Uncertainty principles compared for a cubic potential in four dimensions

(a) A particle in four dimensions has H = −∇² + V with V = r³/4 + r²/2 − r (ħ²/2m = 1). E₀ is its lowest energy. Find which inequalities for the kinetic energy T bound E₀, and how well.
(b) As in (a), with V = r³/4 + 2r² − r.
(c) As in (a), with V = r³/4 + 9r² − r.

Bounds are rounded outwards (lower ones down, upper ones up). Gaps and percentages come from the rounded numbers as printed.

(a) The ground state has no node, so work among radial states. Here ∇²ψ = ψ″ + 3ψ′/r, with weight r³.

The radial field r^q has divergence (q + 3)r^(q − 1), so Cauchy–Schwarz gives 4T⟨r^(2q)⟩ ≥ (q + 3)²⟨r^(q − 1)⟩². The power means ⟨r^k⟩^(1/k) grow with k.

Hardy, q = −1. T ≥ ⟨1/r²⟩, so H ≥ U = r³/4 + r²/2 − r + 1/r², and
  r²(U − 19/30) = r⁵/4 + r⁴/2 − r³ − 19r²/30 + 1 = (r − 6/5)²(r³/4 + 11r²/10 + 32r/25 + 12469/44250) + (169/295)(r − 331/325)² ≥ 0
gives E₀ ≥ 19/30 > 0.633.

Coulomb, q = 0. With s = 1/⟨1/r⟩, T ≥ 9/(4s²). But ⟨r⟩ ≥ s points the wrong way for −r, so the minimum of s³/4 + s²/2 − s + 9/(4s²), about 1.410, is not shown to be a bound.

Heisenberg, q = 1. With s = √⟨r²⟩, T ≥ 4/s², while ⟨r³⟩ ≥ s³, ⟨r²⟩ = s² and ⟨r⟩ ≤ s. So ⟨H⟩ ≥ F = s³/4 + s²/2 − s + 4/s², and
  s²(F − 67/30) = s⁵/4 + s⁴/2 − s³ − 67s²/30 + 4 = s(s − 3/2)²(s²/4 + 5s/4 + 35/16) + (91/60)(s − 675/416)² + 367/53248 ≥ 0
gives E₀ ≥ 67/30 > 2.233.

Upper bound. The mean energy of any trial state is at least E₀. The state ψ = e^(−a²r²/2) has ⟨rⁿ⁺²⟩/⟨rⁿ⟩ = (n + 4)/(2a²) and ⟨r⟩ = 3√π/(4a), and kinetic energy 2a². So ⟨H⟩ = 2a² + 15√π/(32a³) + 1/a² − 3√π/(4a), which has a minimum near a = 0.956, and a = 15/16 gives E₀ ≤ 225/128 + 128√π/225 + 256/225 − 4√π/5 < 2.486.

So 2.233 ≤ E₀ ≤ 2.486, a gap of 8.9% of the zero-point energy (2.84). Numerically (uncertified) E₀ ≈ 2.4706. On the same scale the lower bounds 0.633 and 2.233 miss it by 65% and 8.4%, and the upper by 0.54%.

(b) Hardy, q = −1. T ≥ ⟨1/r²⟩, so H ≥ U = r³/4 + 2r² − r + 1/r², and
  r²(U − 25/12) = r⁵/4 + 2r⁴ − r³ − 25r²/12 + 1 = r(r − 5/6)²(r²/4 + 29r/12 + 137/48) + (215/216)(r − 1)² + 5r/576 + 1/216 ≥ 0
gives E₀ ≥ 25/12 > 2.083.

Coulomb, q = 0. With s = 1/⟨1/r⟩, T ≥ 9/(4s²). But ⟨r⟩ ≥ s points the wrong way for −r, so the minimum of s³/4 + 2s² − s + 9/(4s²), about 3.485, is not shown to be a bound.

Heisenberg, q = 1. With s = √⟨r²⟩, T ≥ 4/s², while ⟨r³⟩ ≥ s³, ⟨r²⟩ = s² and ⟨r⟩ ≤ s. So ⟨H⟩ ≥ F = s³/4 + 2s² − s + 4/s², and
  s²(F − 122/25) = s⁵/4 + 2s⁴ − s³ − 122s²/25 + 4 = (s − 6/5)²(s³/4 + 13s²/5 + 122s/25 + 646/1375) + (144/55)(s − 169/150)² ≥ 0
gives E₀ ≥ 122/25 = 4.88.

Upper bound. The state ψ = e^(−a²r²/2) has ⟨rⁿ⁺²⟩/⟨rⁿ⟩ = (n + 4)/(2a²) and ⟨r⟩ = 3√π/(4a), and kinetic energy 2a². So ⟨H⟩ = 2a² + 15√π/(32a³) + 4/a² − 3√π/(4a), which has a minimum near a = 1.21, and a = 6/5 gives E₀ ≤ 72/25 + 625√π/2304 + 25/9 − 5√π/8 < 5.031.

So 4.880 ≤ E₀ ≤ 5.031, a gap of 2.9% of the zero-point energy (5.15). Numerically (uncertified) E₀ ≈ 5.0276. On the same scale the lower bounds 2.083 and 4.880 miss it by 57% and 2.9%, and the upper by 0.066%.

(c) Hardy, q = −1. T ≥ ⟨1/r²⟩, so H ≥ U = r³/4 + 9r² − r + 1/r², and
  r²(U − 43/8) = r⁵/4 + 9r⁴ − r³ − 43r²/8 + 1 = (r − 3/5)²(r³/4 + 93r²/10 + 1007r/100 + 1361/1000) + 2(r − 249/500)² + 877/62500 ≥ 0
gives E₀ ≥ 43/8 = 5.375.

Coulomb, q = 0. With s = 1/⟨1/r⟩, T ≥ 9/(4s²). But ⟨r⟩ ≥ s points the wrong way for −r, so the minimum of s³/4 + 9s² − s + 9/(4s²), about 8.379, is not shown to be a bound.

Heisenberg, q = 1. With s = √⟨r²⟩, T ≥ 4/s², while ⟨r³⟩ ≥ s³, ⟨r²⟩ = s² and ⟨r⟩ ≤ s. So ⟨H⟩ ≥ F = s³/4 + 9s² − s + 4/s², and
  s²(F − 56/5) = s⁵/4 + 9s⁴ − s³ − 56s²/5 + 4 = (s − 4/5)²(s³/4 + 47s²/5 + 347s/25 + 23456/8625) + (784/345)(s − 349/350)² ≥ 0
gives E₀ ≥ 56/5 = 11.2.

Upper bound. The state ψ = e^(−a²r²/2) has ⟨rⁿ⁺²⟩/⟨rⁿ⟩ = (n + 4)/(2a²) and ⟨r⟩ = 3√π/(4a), and kinetic energy 2a². So ⟨H⟩ = 2a² + 15√π/(32a³) + 18/a² − 3√π/(4a), which has a minimum near a = 1.72, and a = 26/15 gives E₀ ≤ 1352/225 + 50625√π/562432 + 2025/338 − 45√π/104 < 11.3927.

So 11.2000 ≤ E₀ ≤ 11.3927, a gap of 1.7% of the zero-point energy (11.4). Numerically (uncertified) E₀ ≈ 11.39117. On the same scale the lower bounds 5.3750 and 11.2000 miss it by 53% and 1.7%, and the upper by 0.013%.